Cutting an acyclic C₁₃H₁₅ radical into fragments: lower bounds in the Hubbard model

The molecule is C₁₃H₁₅, with the SMILES [CH2]C(=C)C(=C)C(C=C)=CC=CC=C. Its 13 carbons, numbered in that order, have one π orbital each, and the 12 bonds are 1–2–3, 4–5, 6–7–8, 9–10–11–12–13, 2–4, 4–6 and 6–9. The Hamiltonian is H = −t Σ hᵢⱼ + U Σ nᵢ↑nᵢ↓, where hᵢⱼ = Σσ (c†ᵢσ cⱼσ + h.c.) hops along a bond. Here t = 1 and U = 6, so energies are in units of t.

We bound E₀, the lowest energy of this finite lattice model with 13 π electrons, using interacting pieces of at most six atoms.

Bounds are rounded outwards (lower ones down, upper ones up, after a tiny safety margin that can shift even round values). Gaps and percentages come from the printed numbers.

From above, the best determinant found gives −3.871 and a matrix-product state of bond dimension 200 gives E₀ ≤ −5.052, with a hopping energy of −9.23. For a lower bound, put xᵢ = nᵢ − 1 and qᵢ = xᵢ²/2. Since Σxᵢ = 0, the on-site terms equal 6Σqᵢ. If H is cut into pieces, E₀ is at least the sum of their lowest eigenvalues, each taken over all electron numbers N and spins S (Anderson's bound).

Start with the bonds. Each term is shared equally among those of the 12 pieces that contain it. Like pieces share a row.

piece | how many | N, S | energy ≥
−h₁₂ + 6q₁ + 2q₂ | 3 | 2, 0 | −0.8285
−h₂₄ + 2(q₂ + q₄) | 2 | 2, 0 | −1.2361
−h₆₇ + 2q₆ + 3q₇ | 2 | 2, 0 | −1.1085
−h₇₈ + 3q₇ + 6q₈ | 2 | 2, 0 | −0.7604
−h₉,₁₀ + 3(q₉ + q₁₀) | 3 | 2, 0 | −1.0001

So E₀ ≥ −3×0.8285 − 2×1.2361 − 2×1.1085 − 2×0.7604 − 3×1.0001 = −11.6958. The pieces' ground states disagree: ⟨q₂⟩ is 0.073 in {1, 2} but 0.138 in {2, 4} (the symmetry-averaged trial state has 0.074). Moving a little of a term to the piece where it contributes the higher energy raises the sum.

The next table tunes the shares, then adds a free-electron piece that spans the whole graph (its minimum is −Σ|one-electron levels|), and then lets overlapping pieces trade terms Sᵢ·Sⱼ, xᵢxⱼ and longer hops that cancel in the sum. A piece that lies inside a larger one is dropped.

pieces | how many | atoms in each | equal | tuned | free piece | trades | gap/hopping energy | seconds
bonds | 12 | 2 | −11.696 | −11.424 | −10.321 | −10.321 | 57% | 1.7
stars (an atom and its neighbours) | 8 | 3–4 | −6.790 | −5.684 | −5.684 | −5.625 | 6.2% | 3.9
connected triples | 14 | 3 | −7.578 | −6.553 | −6.553 | −6.455 | 15% | 3.6
connected sets of four | 18 | 4 | −7.524 | −5.516 | −5.516 | −5.447 | 4.3% | 17
bonds with all their neighbours | 7 | 4–6 | −6.686 | −5.381 | −5.381 | −5.323 | 2.9% | 30

For the bonds with all their neighbours, the three steps remove 80%, 0% and 4% of the equal shares' gap.

Here is a whole certificate on the bonds with all their neighbours, with the shares from the column “tuned” rounded. One piece is left with no terms. A piece's slack is its mean in the trial state less its bound.

piece | copies | N, S | energy ≥ | slack
−(h₁₂ + h₂₃) − 0.85h₂₄ − 0.65h₄₅ − 0.4h₄₆ + 6(q₁ + q₂ + q₃) + 4.1q₄ + 3.75q₅ − 0.1q₆ | 1 | 6, 0 | −1.641 | 0.044
−0.15(h₂₄ + h₆₉) − 0.35h₄₅ − 0.3h₄₆ − 0.1h₆₇ + 1.95q₄ + 2.25q₅ + 1.7q₆ + 0.05q₇ + 0.1q₉ | 1 | 6, 0 | −0.441 | 0.038
−0.3h₄₆ − 0.9h₆₇ − 0.4h₆₉ − h₇₈ − 0.05q₄ + 4.3q₆ + 5.95q₇ + 6q₈ + 0.55q₉ | 1 | 4, 0 or 6, 0 | −1.183 | 0.075
−0.05(h₆₉ + h₉,₁₀) + 0.35q₆ + 0.4q₉ + 0.05q₁₀ | 1 | 3, 1/2 | −0.049 | 0.025
−0.4h₆₉ − 0.95h₉,₁₀ − 0.6h₁₀,₁₁ − 0.25q₆ + 4.95q₉ + 6.2q₁₀ + 1.1q₁₁ | 1 | 4, 0 | −0.939 | 0.129
−0.4h₁₀,₁₁ − (h₁₁,₁₂ + h₁₂,₁₃) − 0.25q₁₀ + 4.9q₁₁ + 6(q₁₂ + q₁₃) | 1 | 4, 0 | −1.154 | 0.044

So E₀ ≥ −1.641 − 0.441 − 1.183 − 0.049 − 0.939 − 1.154 = −5.407. The slacks add up to 0.355, which is this certificate's gap, and 36% of that lies in the piece on {6, 9, 10, 11}. The best entry in the table of all the cuts gives −5.323 ≤ E₀ ≤ −5.052.